Raising a lower bound with T1 and T2 operators, a few at a time: one C–H σ bond and one C–Se π bond of selenoformaldehyde with its C–H4 bond stretched to 1.25 Å

Selenoformaldehyde (CH₂Se, SMILES C=[Se]), with its C–H4 bond stretched from 1.08 to 1.25 Å. Bond lengths in Å: C–Se 1.74. We keep 4 electrons in 4 localized RHF/def2-SVP orbitals, and freeze the other 38. Filled in the mean field: 1 = σ(C–H4), 2 = π(C–Se). Empty: 3 = π*(C–Se), 4 = σ*(C–H4).

Let a_p and b_p remove an up and a down electron from orbital p, and E_pq = a_p†a_q + b_p†b_q. Then H = Σ h_pq E_pq + ½ Σ (pq|rs) (E_pq E_rs − δ_qr E_ps) is defined by these rounded integrals, with h_pq = h_qp and (pq|rs) = (qp|rs) = (rs|pq). Any others are set to zero. That can drop small repulsion integrals, apart from their mean field, which we add to h. With that and the rounding, this H is only a model of the active space. Energies are in millihartree.
h11 = −1918, h22 = −1379, h33 = −1301, h44 = −1223, h14 = −126, h23 = −233
(11|11) = 650, (11|22) = 312, (11|33) = 380, (11|44) = 601, (22|22) = 378, (22|33) = 381, (22|44) = 309, (33|33) = 431, (33|44) = 377, (44|44) = 606
(12|12) = 12, (13|13) = 25, (14|14) = 155, (23|23) = 115, (24|24) = 8, (34|34) = 19
(11|14) = 11, (11|23) = 119, (22|14) = 61, (22|23) = 12, (33|14) = 92, (33|23) = 67, (44|14) = −6, (44|23) = 115
(12|13) = 17, (12|24) = 8, (12|34) = 13, (13|24) = 12, (13|34) = 20, (14|23) = 42, (24|34) = 12

E₀ is the lowest energy of this finite-basis H for 4 electrons with total spin 0. ⟨H⟩ is linear in the moments γ_pq = ⟨E_pq⟩ and Γ(pq|rs) = ⟨E_pq E_rs⟩ − δ_qr γ_ps, the spin-free one- and two-electron reduced density matrices (RDMs). As H is real, we can take the state to be real, with γ_pq = γ_qp and Γ(pq|rs) = Γ(rs|pq) = Γ(qp|sr). Minimizing ⟨H⟩ over all values of the moments that meet a chosen set of necessary conditions is a semidefinite program, and gives a lower bound (the variational 2-RDM method, or bootstrap).

Our operators are the excitations E_pq, the triplet excitations M_pq = √6 b_p†a_q, the singlet pairs S_pq = b_q a_p + b_p a_q, the triplet pairs T_pq = √6 a_q a_p, the hole pairs S† and T†, and c_p = √2 a_p and c†. The square roots only clear fractions. Averaging a state over all directions of its spin leaves γ and Γ unchanged, so we always do so, for trial states too. Then γ and Γ determine the averages of our operators' products, through ⟨a_p†a_q⟩ = γ_pq/2, ⟨a_p†b_r†b_s a_q⟩ = [2Γ(pq|rs) + Γ(ps|rq)]/6 and ⟨a_p†a_r†a_s a_q⟩ = [Γ(pq|rs) − Γ(ps|rq)]/6, and the same with a and b exchanged.

The N-representability conditions that we impose are:
- Sum rules, two for the number of electrons and one for the total spin: Σ γ_pp = 4, Σ_r Γ(pq|rr) = 3γ_pq and Σ_r Γ(pr|rq) = 0.
- The square O†O has ⟨O†O⟩ ≥ 0 for every real combination O of the operators in a chosen basis, so that their moment matrix ⟨A†B⟩ is positive semidefinite. It has a block for each type of operator, and the constant 1 counts as type E. Complete blocks give the P (S, T), Q (S†, T†) and G (E, M) conditions.

For a cubic operator O, the three-body terms cancel in the anticommutator {O†, O} = O†O + OO†, which we take as its square. So ⟨{O†, O}⟩ ≥ 0 is one more condition on the same moments (Erdahl). Cubic operators in the basis get blocks of their own, with entries ⟨{A†, B}⟩. The blocks Ec and Ma hold the products E_pq c_r (spin 1/2) and M_pq a_r (spin 3/2), and if complete they give the T2 condition. Sc and Ta hold S_pq c_r (spin 1/2) and T_pq a_r (spin 3/2), and give T1. Not all are independent, as S_pq c_r + S_qr c_p + S_rp c_q = 0.

This H is small enough to diagonalize, so we do that first. To make a trial state, we take the main kets of the exact lowest state, and optimize and round their amplitudes. This trial state, which we don't normalize, gives an upper bound. In its kets, pq creates the singlet pair a_p†b_q† + a_q†b_p†, and pp creates a_p†b_p†.
ψ = 500|11 22⟩ − 121|11 33⟩ − 56|22 44⟩ + 20|11 23⟩ + 15|33 44⟩ + 13|12 34⟩ − 9|22 33⟩ − 5|14 23⟩ + 4|14 33⟩ − 3|14 22⟩ − 3|23 44⟩
Its energy is U ≈ −4391.865, and its correlation energy, counted from its first ket, is 50. The orbitals hold 1.97, 1.88, 0.12 and 0.03 electrons. By the gap we mean U minus the lower bound, and by a gain or loss a rise or fall of the lower bound. We also use E₀ to judge our progress and decide when to stop.

We start with every linear and quadratic operator in the basis. The bound is then −4394.066.

At each step we look for single operators or small groups that would rule out the current minimizer, and shortlist them, mainly by cheap estimates that use ψ. We try each candidate by solving again, and keep the one that raises the bound most per operator. Those that we show or work through are picked afterwards: the winner, and a sample that favours large gains and violations. Choices are made before rounding, and ties or very near ties are broken arbitrarily. Gains, losses and computed bounds follow from the rounded gaps, so a very small gain or loss shows as zero. Moments, matrix entries, weights and other diagnostics are each rounded from unrounded values, so they can disagree in the last digits, or show as zero when small. Numbers are computed in floating point unless they are called proved. Proved bounds are rounded outwards, and the windows between them come from the printed numbers, as do percentages. By the minimizer we mean the optimal moments, taken near their analytic centre if they aren't unique.

The dual solution is a certificate: it writes ⟨H⟩ as the bound plus nonnegative terms, such as weighted squares. A term's slack is its value in ψ, so the slacks add up to the gap and show where the bound, or ψ, falls short. In a tight certificate, an operator's square can therefore have a large weight only if the operator nearly annihilates ψ. A certificate's split into squares isn't unique, so squares that we quote in different places can come from different splits. If a square averages to −v at the minimizer, forcing it up to zero should raise the bound by about kv²/2, where k is its stiffness. A new operator often gains more than that, since it allows other squares too. One extra solve gives the stiffness of every square: 1/k = gᵀ(∇²Φ)⁻¹g, where g is the gradient of that average with respect to the independent moments, and Φ = −μ Σ log det is the interior-point solver's barrier, summed over the blocks and scalar inequalities, at the central path's point with μ = gap/200.

Step 1. The gap is 2.201. We try 22 candidates, and show 11.
Slack in each block or other part of the certificate, leaving out any that rounds to zero: E 1.19, M 0.33, S 0.06, S† 0.28, T 0.17, T† 0.17.
(a) The minimizer has Γ(11|44) = 0.0015 (0.0040 in ψ) and γ44 = 0.0315 (0.0291 in ψ). For A = S11c4 and B = S33c4,
⟨{A†, A}⟩ = 8 − 8γ11 − 4γ44 + 4Γ(11|11) + 4Γ(11|44) = 0.001
⟨{A†, B}⟩ = 4Γ(13|13) = −0.25, ⟨{B†, B}⟩ = 8 − 8γ33 − 4γ44 + 4Γ(33|33) + 4Γ(33|44) = 7.45
So O = A + 0.03B has ⟨{O†, O}⟩ = −0.0073, against 0.0011 in ψ.
Adding S11c4 and S33c4 would give the enlarged matrix the lowest eigenvalue −0.0079, whose eigenvector's square has stiffness 28000, which suggests a gain of 0.87. They gain 0.385, though neither helps alone.
(b) The minimizer has Γ(12|34) = −0.051 (−0.040 in ψ; coefficient 26 in ⟨H⟩). For A = M11a4 and B = M21a3,
⟨{A†, A}⟩ = 3γ11 − 3Γ(11|11) − Γ(11|44) − 2Γ(14|41) = 0.000
⟨{A†, B}⟩ = −2Γ(12|34) − Γ(14|32) = 0.069, ⟨{B†, B}⟩ = 3γ22 − 2Γ(11|22) + Γ(11|33) − Γ(12|21) − Γ(13|31) − 2Γ(22|33) − Γ(23|32) = 0.39
So O = A − 0.2B has ⟨{O†, O}⟩ = −0.012, against 0.0029 in ψ.
Adding M11a4 and M21a3 would give eigenvalue −0.011 and stiffness 22000, so we expect 1.3. They gain 0.695, though neither helps alone.
(c) The minimizer has Γ(12|34) = −0.051 (−0.040 in ψ; coefficient 26 in ⟨H⟩) and Γ(22|44) = 0.045 (0.051 in ψ). For A = S12c4 and B = S11c3,
⟨{A†, A}⟩ = 4 − 2γ11 − 2γ22 − 2γ44 + 2Γ(11|22) + Γ(11|44) + 2Γ(12|21) + Γ(22|44) = 0.006
⟨{A†, B}⟩ = 2Γ(12|34) = −0.102, ⟨{B†, B}⟩ = 8 − 8γ11 − 4γ33 + 4Γ(11|11) + 4Γ(11|33) = 0.53
So O = A + 0.2B has ⟨{O†, O}⟩ = −0.014, against 0.0039 in ψ.
Adding S11c3 and S12c4 would give eigenvalue −0.013 and stiffness 8500, so we expect 0.72. They gain 0.655, though neither helps alone.
Gains from other candidates: E21c4, E31c1 and E34c4 → 0.849; E21c4 and E34c4 → 0.673; E24c1 → 0.035; E31c4 → 0.087; M11a3, M12a4 and M22a3 → 0.667; M11a4, M21a3 and M31a2 → 0.811; S13c4 → 0.080; S34c1 and S44c2 → 0.592.
We keep M11a4 and M21a3.

Step 2. The gap is 1.506. We try 24 candidates, and show 9.
(a) For A = M21a2 and B = M21a3,
⟨{A†, A}⟩ = 3γ22 − Γ(11|22) − 2Γ(12|21) − 3Γ(22|22) = 0.0070
⟨{A†, B}⟩ = Γ(11|23) − Γ(12|31) − 3Γ(22|23) = −0.0591, ⟨{B†, B}⟩ = 3γ22 − 2Γ(11|22) + Γ(11|33) − Γ(12|21) − Γ(13|31) − 2Γ(22|33) − Γ(23|32) = 0.40
So O = A + 0.15B has ⟨{O†, O}⟩ = −0.0017, against 0.0016 in ψ.
Adding M21a2 would give eigenvalue −0.0018 and stiffness 12000, so we expect 0.019. It gains 0.037.
(b) The minimizer has Γ(11|33) = 0.231 (0.227 in ψ) and Γ(12|12) = 0.014 (0.008 in ψ; coefficient 12 in ⟨H⟩). For A = M12a3 and B = M21a3,
⟨{A†, A}⟩ = 3γ11 − 2Γ(11|22) − 2Γ(11|33) − Γ(12|21) − Γ(13|31) + Γ(22|33) − Γ(23|32) = −0.0023
⟨{A†, B}⟩ = −3Γ(12|12) = −0.043, ⟨{B†, B}⟩ = 3γ22 − 2Γ(11|22) + Γ(11|33) − Γ(12|21) − Γ(13|31) − 2Γ(22|33) − Γ(23|32) = 0.40
So O = A + 0.1B has ⟨{O†, O}⟩ = −0.0069, against 0.00092 in ψ.
Adding M12a3 would give eigenvalue −0.011 and stiffness 15000, so we expect 0.91. It gains 0.719.
Gains from other candidates: M31a2 → 0.116; M43a4 → 0.003; S11c2 and S33c2 → 0.127; S11c4 → 0.089; S11c4 and S22c4 → 0.688; S11c4 and S24c3 → 0.383; S11c4 and S33c4 → 0.822.
We keep M12a3, which takes two electrons from π(C–Se) and π*(C–Se) and puts one into σ(C–H4). Since M12a3 puts an electron into the nearly full σ(C–H4), and its adjoint puts an electron into the nearly full π(C–Se), both nearly annihilate ψ, and its square averages to only 0.0018 there. The new certificate has M12a3 in the square of M12a3 − 0.12 M11a4 + 0.09 M21a3, with weight 117.

Step 3. The gap is 0.787. We try 22 candidates, and show 7.
(a) The minimizer has Γ(13|13) = −0.051 (−0.033 in ψ; coefficient 25 in ⟨H⟩) and Γ(11|33) = 0.2288 (0.2269 in ψ). For A = M12a3, B = M21a3 and C = M31a2,
⟨{A†, A}⟩ = 3γ11 − 2Γ(11|22) − 2Γ(11|33) − Γ(12|21) − Γ(13|31) + Γ(22|33) − Γ(23|32) = 0.0019
⟨{A†, B}⟩ = −3Γ(12|12) = −0.028, ⟨{B†, B}⟩ = 3γ22 − 2Γ(11|22) + Γ(11|33) − Γ(12|21) − Γ(13|31) − 2Γ(22|33) − Γ(23|32) = 0.40
⟨{A†, C}⟩ = 3Γ(13|13) = −0.154, ⟨{B†, C}⟩ = −3Γ(23|23) = 1.37, ⟨{C†, C}⟩ = 3γ33 + Γ(11|22) − 2Γ(11|33) − Γ(12|21) − Γ(13|31) − 2Γ(22|33) − Γ(23|32) = 5.56
So O = A − 0.2B + 0.07C has ⟨{O†, O}⟩ = −0.0036, against 0.0024 in ψ.
Adding M31a2 would give eigenvalue −0.0047 and stiffness 6500, so we expect 0.072. It gains 0.214.
(b) The minimizer has Γ(13|13) = −0.051 (−0.033 in ψ; coefficient 25 in ⟨H⟩). For A = S11c4 and B = S33c4,
⟨{A†, A}⟩ = 8 − 8γ11 − 4γ44 + 4Γ(11|11) + 4Γ(11|44) = 0.0026
⟨{A†, B}⟩ = 4Γ(13|13) = −0.206, ⟨{B†, B}⟩ = 8 − 8γ33 − 4γ44 + 4Γ(33|33) + 4Γ(33|44) = 7.41
So O = A + 0.03B has ⟨{O†, O}⟩ = −0.0031, against 0.0011 in ψ.
Adding S11c4 and S33c4 would give eigenvalue −0.0031 and stiffness 20000, so we expect 0.10. They gain 0.121, though neither helps alone.
(c) The minimizer has Γ(24|24) = 0.025 (−0.001 in ψ; coefficient 8 in ⟨H⟩) and Γ(12|43) = −0.0039 (−0.0021 in ψ; coefficient 26 in ⟨H⟩). For A = M22a3, B = M21a4 and C = M41a2,
⟨{A†, A}⟩ = 3γ22 − 3Γ(22|22) − Γ(22|33) − 2Γ(23|32) = 0.0062
⟨{A†, B}⟩ = Γ(12|43) − Γ(13|42) = −0.0041, ⟨{B†, B}⟩ = 3γ22 − 2Γ(11|22) + Γ(11|44) − Γ(12|21) − Γ(14|41) − 2Γ(22|44) − Γ(24|42) = 0.004
⟨{A†, C}⟩ = 2Γ(13|24) + Γ(14|23) = −0.17, ⟨{B†, C}⟩ = −3Γ(24|24) = −0.08, ⟨{C†, C}⟩ = 3γ44 + Γ(11|22) − 2Γ(11|44) − Γ(12|21) − Γ(14|41) − 2Γ(22|44) − Γ(24|42) = 5.57
So O = A + 0.8B + 0.04C has ⟨{O†, O}⟩ = −0.0076, against 0.0017 in ψ.
Adding M21a4, M22a3 and M41a2 would give eigenvalue −0.0044 and stiffness 8300, so we expect 0.080. They gain 0.139, though none of them helps alone.
Gains from other candidates: M21a2 → 0.026; M22a4, M31a2 and M32a4 → 0.261; M33a4 → 0.008; S11c4, S22c4 and S33c4 → 0.128.
We keep M31a2, which takes two electrons from σ(C–H4) and π(C–Se) and puts one into π*(C–Se).

Step 4. The gap is 0.573. We try 22 candidates, and show 8.
Terms with most slack, taking at most one from each block: the square of E14 − 0.99 E23 + 0.86 E22 − 1.72 + … with weight 86 has 0.21; the square of S23† − 0.5 S22† + 0.48 S11† + 0.25 S14† + … with weight 22 has 0.05.
(a) The minimizer has Γ(14|33) = −0.013 (−0.009 in ψ; coefficient 184 in ⟨H⟩) and Γ(33|33) = 0.1140 (0.1110 in ψ). For A = M11a4, B = M31a3 and C = M32a4,
⟨{A†, A}⟩ = 3γ11 − 3Γ(11|11) − Γ(11|44) − 2Γ(14|41) = 0.0074
⟨{A†, B}⟩ = −2Γ(13|34) − Γ(14|33) = 0.0082, ⟨{B†, B}⟩ = 3γ33 − Γ(11|33) − 2Γ(13|31) − 3Γ(33|33) = 0.0235
⟨{A†, C}⟩ = −Γ(11|23) − 2Γ(12|31) = 0.0070, ⟨{B†, C}⟩ = Γ(12|34) − Γ(14|32) = −0.0764, ⟨{C†, C}⟩ = 3γ33 − 2Γ(22|33) + Γ(22|44) − Γ(23|32) − Γ(24|42) − 2Γ(33|44) − Γ(34|43) = 0.403
So O = A − 0.9B − 0.2C has ⟨{O†, O}⟩ = −0.0025, against 0.0047 in ψ.
Adding M31a3 and M32a4 would give eigenvalue −0.0047 and stiffness 8100, so we expect 0.089. They gain 0.085, and separately they gain 0.034 and 0.019.
(b) The minimizer has Γ(33|33) = 0.1140 (0.1110 in ψ) and Γ(22|33) = 0.0100 (0.0081 in ψ). For A = M21a2, B = M31a3, C = M32a4 and D = M23a4,
⟨{A†, A}⟩ = 3γ22 − Γ(11|22) − 2Γ(12|21) − 3Γ(22|22) = 0.0078
⟨{A†, B}⟩ = −Γ(22|33) − 2Γ(23|32) = −0.01299, ⟨{B†, B}⟩ = 3γ33 − Γ(11|33) − 2Γ(13|31) − 3Γ(33|33) = 0.0235
⟨{A†, C}⟩ = Γ(12|34) + 2Γ(14|32) = 0.0241, ⟨{B†, C}⟩ = Γ(12|34) − Γ(14|32) = −0.0764, ⟨{C†, C}⟩ = 3γ33 − 2Γ(22|33) + Γ(22|44) − Γ(23|32) − Γ(24|42) − 2Γ(33|44) − Γ(34|43) = 0.403
⟨{A†, D}⟩ = Γ(13|24) − Γ(14|23) = 0.070, ⟨{B†, D}⟩ = Γ(13|24) + 2Γ(14|23) = −0.225, ⟨{C†, D}⟩ = −3Γ(23|23) = 1.37, ⟨{D†, D}⟩ = 3γ22 − 2Γ(22|33) − 2Γ(22|44) − Γ(23|32) − Γ(24|42) + Γ(33|44) − Γ(34|43) = 5.56
So O = A + 0.9B + 0.2C − 0.02D has ⟨{O†, O}⟩ = −0.0017, against 0.00025 in ψ.
Adding M21a2, M23a4, M31a3 and M32a4 would give eigenvalue −0.0081 and stiffness 4500, so we expect 0.15. They gain 0.239.
Gains from other candidates: M21a2 → 0.050; M42a3 → 0.053; S11c3, S14c2, S33c2 and S34c1 → 0.066; S11c4, S23c4, S33c1 and S33c4 → 0.060; S12c4, S13c4 and S44c3 → 0.028; S13c4 and S24c1 → 0.040.
We keep M21a2, M23a4, M31a3 and M32a4. To see why M32a4 and M23a4 go together, note that (M32a4)†|11 33⟩ = −(M23a4)†|11 22⟩. These kets have amplitudes −121 and 500 in ψ, so they cancel in the adjoint of M32a4 − 0.24 M23a4. Its square averages to 0.061 in ψ, against 0.40 for M32a4 alone. The new certificate has M23a4 in the square of M11a4 − 0.89 M31a3 − 0.32 M32a4 + 0.31 M12a3 + 0.04 M23a4 + …, with weight 41, and its cross terms with M23a4 supply 3.1 of the coefficient 16 of Γ(12|42) in ⟨H⟩.

Step 5. The gap is 0.334. We try 22 candidates, and show 6.
Terms with most slack: the square of E14 + 0.25 E23 − 0.2 E22 + 0.36 + … with weight 340 has 0.10; the square of M13 − 0.67 M24 − 0.04 M43 − 0.04 M12 + … with weight 10 has 0.07.
add | lowest eigenvector of the enlarged matrix | eigenvalue −v | eigenvector's square in ψ | k | kv²/2 | gain
M11a3, M21a4, M31a4 | 0.8 M21a4 − 0.4 M31a4 − 0.3 M11a3 | −0.0023 | 0.0010 | 18000 | 0.048 | 0.071
M21a4, M31a4 | 0.8 M21a4 − 0.6 M31a4 | −0.00072 | 0.0018 | 110000 | 0.029 | 0.016
M22a4 | 0.7 M22a4 − 0.6 M12a3 + 0.2 M11a4 + 0.2 M21a2 + … | −0.0014 | 0.00014 | 13000 | 0.013 | 0.079
M33a4 | 0.8 M33a4 + 0.6 M12a3 + 0.2 M31a3 − 0.1 M11a4 + … | −0.0018 | 0.00007 | 10000 | 0.016 | 0.079
M42a3 | 0.8 M42a3 − 0.4 M31a3 + 0.4 M21a2 − 0.1 M12a3 + … | −0.0030 | 0.00012 | 5600 | 0.025 | 0.073
S11c3, S22c3, S33c2 | 0.9 S22c3 + 0.4 S33c2 − 0.06 S11c3 | −0.0026 | 0.0011 | 24000 | 0.081 | 0.056
We keep M22a4, which takes two electrons from π(C–Se) and σ*(C–H4) and puts one into π(C–Se).

Step 6. The gap is 0.255. We try 19 candidates, and show 8.
Slack by part: E 0.108, M 0.014, S 0.027, S† 0.087, Ma 0.019.
(a) The minimizer has Γ(22|44) = 0.0534 (0.0506 in ψ) and Γ(34|34) = 0.0056 (0.0037 in ψ; coefficient 19 in ⟨H⟩). For A = M42a3, B = M32a4 and C = M23a4,
⟨{A†, A}⟩ = 3γ44 + Γ(22|33) − 2Γ(22|44) − Γ(23|32) − Γ(24|42) − 2Γ(33|44) − Γ(34|43) = 0.0009
⟨{A†, B}⟩ = −3Γ(34|34) = −0.0169, ⟨{B†, B}⟩ = 3γ33 − 2Γ(22|33) + Γ(22|44) − Γ(23|32) − Γ(24|42) − 2Γ(33|44) − Γ(34|43) = 0.406
⟨{A†, C}⟩ = 3Γ(24|24) = −0.024, ⟨{B†, C}⟩ = −3Γ(23|23) = 1.37, ⟨{C†, C}⟩ = 3γ22 − 2Γ(22|33) − 2Γ(22|44) − Γ(23|32) − Γ(24|42) + Γ(33|44) − Γ(34|43) = 5.55
So O = A + 0.16B − 0.03C has ⟨{O†, O}⟩ = −0.00083, against 0.00044 in ψ.
Adding M42a3 would give eigenvalue −0.0017 and stiffness 13000, so we expect 0.019. It gains 0.027.
(b) The minimizer has Γ(22|23) = 0.0778 (0.0758 in ψ; coefficient 24 in ⟨H⟩) and γ33 = 0.1191 (0.1178 in ψ). For A = S22c3 and B = S33c2,
⟨{A†, A}⟩ = 8 − 8γ22 − 4γ33 + 4Γ(22|22) + 4Γ(22|33) = 0.0017
⟨{A†, B}⟩ = 4γ23 − 4Γ(22|23) − 4Γ(23|33) = −0.0035, ⟨{B†, B}⟩ = 8 − 4γ22 − 8γ33 + 4Γ(22|33) + 4Γ(33|33) = 0.0022
So O = A + 0.9B has ⟨{O†, O}⟩ = −0.0028, against 0.0043 in ψ.
Adding S22c3 and S33c2 would give eigenvalue −0.0015 and stiffness 8800, so we expect 0.010. They gain 0.004, though neither helps alone.
(c) The minimizer has γ33 = 0.1191 (0.1178 in ψ). For A = S33c2 and B = S11c2,
⟨{A†, A}⟩ = 8 − 4γ22 − 8γ33 + 4Γ(22|33) + 4Γ(33|33) = 0.00221
⟨{A†, B}⟩ = 4Γ(13|13) = −0.140, ⟨{B†, B}⟩ = 8 − 8γ11 − 4γ22 + 4Γ(11|11) + 4Γ(11|22) = 7.41
So O = A + 0.02B has ⟨{O†, O}⟩ = −0.00043, against 0.000037 in ψ.
Adding S11c2 and S33c2 would give eigenvalue −0.00042 and stiffness 42000, so we expect 0.004. They gain 0.003, though neither helps alone.
Gains from other candidates: M32a3, M41a3 and M43a4 → 0.007; S12c4 and S22c3 → 0.000; S13c4 and S24c1 → 0.000; S14c2, S14c3 and S44c2 → 0.008; S34c2 and S44c1 → 0.000.
We keep M42a3, which takes two electrons from π(C–Se) and π*(C–Se) and puts one into σ*(C–H4). Since M42a3 takes an electron from the nearly empty π*(C–Se), and its adjoint takes an electron from the nearly empty σ*(C–H4), both nearly annihilate ψ, and its square averages to only 0.0018 there. The new certificate has M42a3 in the square of M42a3 − 0.33 M31a3 + 0.11 M12a3 − 0.03 M21a3 + …, with weight 62, and its cross terms with M42a3 supply 11 of the coefficient 16 of Γ(12|42) in ⟨H⟩.

Step 7. The gap is 0.228. We try 11 candidates, and show 5.
Terms with most slack: the square of E14 − 0.17 E22 + 0.14 E23 + 0.29 + … with weight 389 has 0.10; the square of S12† + 0.06 S34† + 0.05 S13† − 0.05 S24† with weight 58 has 0.08.
Gains from some candidates: M32a3, M41a3 and M43a4 → 0.006; M41a3, M42a4 and M43a4 → 0.009; S11c2 and S33c2 → 0.001; S13c4, S24c1 and S44c2 → 0.019; S22c3 and S33c2 → 0.000.
A larger group can help where its members can't. So when progress is slow, we may also add many of a block's operators at once, and repeatedly drop those that the certificate needs least. Of the groups along the way that are small enough for one step (never over 14) and keep over 15% of the gain that the pruning starts with, we take the one that gains most per operator. Blocks that are hardly violated or lack fewer than four operators are left out. A dash means that the operators added gain too little to be worth pruning, or that pruning left no such group.
block | lowest eigenvalue if complete | missing operators | gain from all | group left by pruning | its gain | per operator
Ec | −0.0038 | 64 | 0.191 | E13c4, E14c3, E21c4, E24c1, E31c1, E34c1, E34c4, E41c2, E42c1, E43c4, E44c3 | 0.039 | 0.0035
Ma | −0.0042 | 14 | 0.101 | M11a3, M13a4, M21a4, M31a4, M41a3, M42a4 | 0.076 | 0.013
Sc | −0.0043 | 24 | 0.101 | S11c2, S11c3, S12c4, S14c3, S34c1, S44c2, S44c3 | 0.090 | 0.013
We keep S11c2, S11c3, S12c4, S14c3, S34c1, S44c2 and S44c3.

Step 8. The gap is 0.138. We try 7 candidates, and show 3.
Terms with most slack: the square of E14 + 0.35 E23 + 0.13 E32 + 0.13 E41 + … with weight 172 has 0.050; the square of S12† + 0.06 S34† − 0.05 S24† + 0.04 S13† with weight 27 has 0.037.
add | eigenvector | −v | in ψ | k | kv²/2 | gain
S14c2, S33c2 | 0.7 S33c2 + 0.6 S14c2 − 0.3 S12c4 + 0.1 S14c3 + … | −0.00059 | 0.00015 | 19000 | 0.003 | 0.006
S22c3 | 0.7 S22c3 − 0.7 S14c3 + 0.3 S34c1 + 0.1 S44c2 + … | −0.00025 | 0.000041 | 12000 | <0.001 | 0.000
S33c2 | 0.7 S33c2 − 0.6 S12c4 − 0.2 S34c1 + 0.2 S14c3 + … | −0.00029 | 0.000077 | 110000 | 0.005 | 0.006
We keep S33c2, which takes three electrons from π(C–Se) and π*(C–Se).

With 18 operators added, the bound is −4391.997 and the gap is 0.132. We stop here, because little is left to gain in this way.

To judge what completing one block would gain, we can add up kv²/2 over the negative eigenvectors that it would have at the last minimizer:
block | lowest eigenvalue | Σ kv²/2 | gain
Ec | −0.0023 | 0.073 | 0.095
Ma | −0.000077 | <0.001 | 0.005
Sc | −0.000086 | <0.001 | 0.005
Ta | 0 | 0 | 0.000
Completing every cubic block would leave a gap of 0.036.

To see which of the first 7 choices still matter, we take each out of the final basis in turn:
operators | gain when added | loss if removed now
M11a4, M21a3 | 0.695 | 0.017
M12a3 | 0.719 | 0.003
M31a2 | 0.214 | 0.013
M21a2, M23a4, M31a3, M32a4 | 0.239 | 0.136
M22a4 | 0.079 | 0.001
M42a3 | 0.027 | 0.006
S11c2, S11c3, S12c4, S14c3, S34c1, S44c2, S44c3 | 0.090 | 0.096

Call an orbital full if it holds over 1.5 electrons in ψ, empty if under 0.5, and otherwise half-full. This is what the bound loses when a whole class of operators is taken out of the basis, leaving aside the constant and any linear operators:
block | takes electrons from | puts them into | operators | loss
Ma | empty, full | full | 4 | 0.067
Ma | full, full | full | 1 | 0.021
Ma | empty, empty | full | 1 | 0.007
Ma | full, full | empty | 1 | 0.013
Ma | empty, full | empty | 3 | 0.043
Sc | full, full, full | – | 1 | 0.014
Sc | empty, full, full | – | 2 | 0.084
Sc | empty, empty, full | – | 4 | 0.094
Sc | empty, empty, empty | – | 1 | 0.055

A cheaper search takes the candidate with the highest score per operator at each step, without trying the others. Let −v be the lowest eigenvalue that the candidate's block would have at the minimizer, and s the average in ψ of that eigenvector's square. To offset the factors √6, we divide the violations in blocks Ma and Ta by 1.5 before comparing them. From the same start, each score picks up to 17 operators, and stops sooner if it finds no candidate that fits. These are its picks, and the gap after each:
By the violation v: S34c1 and S44c2 → 1.609; S11c2 and S33c2 → 0.798; S13c4 → 0.543; S14c2 → 0.399; S24c1 → 0.333; S22c3 → 0.324; S12c3, S22c4, S23c4 and S24c3 → 0.293; S33c4 → 0.246; S33c1 → 0.204; S44c1 → 0.172; S11c4 → 0.157; S44c3 → 0.146.
By the relative violation v/(v + s): S13c4 → 2.121; S44c2 → 1.955; S34c1 → 1.520; S24c1 → 1.374; S11c2 → 1.084; S33c2 → 0.414; S12c4 → 0.333; S22c3 → 0.324; S44c3 → 0.302; S11c3 → 0.267; M21a3, M23a4 and M33a4 → 0.193; M21a2 → 0.160; M31a3 → 0.157; M11a4 → 0.146; M32a4 → 0.141.
By their product v²/(v + s): S34c1 and S44c2 → 1.609; S11c2 and S33c2 → 0.798; S13c4 → 0.543; S24c1 → 0.414; S22c3 → 0.369; S14c2 → 0.324; S12c3, S22c4, S23c4 and S24c3 → 0.293; S33c4 → 0.246; S33c1 → 0.204; S44c1 → 0.172; S11c4 → 0.157; S44c3 → 0.146.
By the estimate kv²/2, capped at gap × v/(v + s): M11a4 and M21a3 → 1.506; M12a3 → 0.787; M31a2 → 0.573; M21a2 → 0.523; M42a3 → 0.439; M32a4 → 0.394; M31a3 → 0.331; M23a4 → 0.261; M12a4, M13a4, M21a4 and M31a4 → 0.209; M33a4 → 0.195; M41a3 → 0.192; M32a3 → 0.185; M41a2 → 0.179.
The search above, which also added many operators at once and pruned them, left 0.138 after 17 operators.

The sum-of-squares certificate for the conditions that we chose, rounded to rational numbers and verified in exact arithmetic, proves E₀ ≥ −4391.998. These are some of its main squares:
weight | operator | slack
99 | S22† + 0.24 S33† − 0.18 S23† + 0.05 S14† + … | 0.010
140 | M21a2 − 0.37 M11a4 + 0.32 M31a3 − 0.24 M22a4 + … | 0.0005
89 | S14c3 + 0.33 S33c2 − 0.1 S44c2 − 0.08 S12c4 + … | 0.006
85 | M42a3 − 0.51 M31a3 − 0.15 M12a3 + 0.03 M11a4 + … | 0.007
53 | S12c4 − 0.53 S34c1 + 0.13 S11c3 − 0.08 S33c2 + … | 0.002
30 | S34c1 − 0.34 S33c2 + 0.13 S44c2 − 0.03 S11c3 + … | 0.0004
Note that S22†|11 33⟩ = S33†|11 22⟩. These kets have amplitudes −121 and 500 in ψ, so they cancel in S22† + 0.24 S33†. Its square averages to 0.0004 in ψ, against 0.22 for S22† alone.

With the trial state, we have proved −4391.998 ≤ E₀ ≤ −4391.865, a window of 0.133, or 0.27% of ψ's correlation energy. Our earlier diagonalization gave E₀ ≈ −4391.888, so the lower bound is off by 0.110 and the upper by 0.023.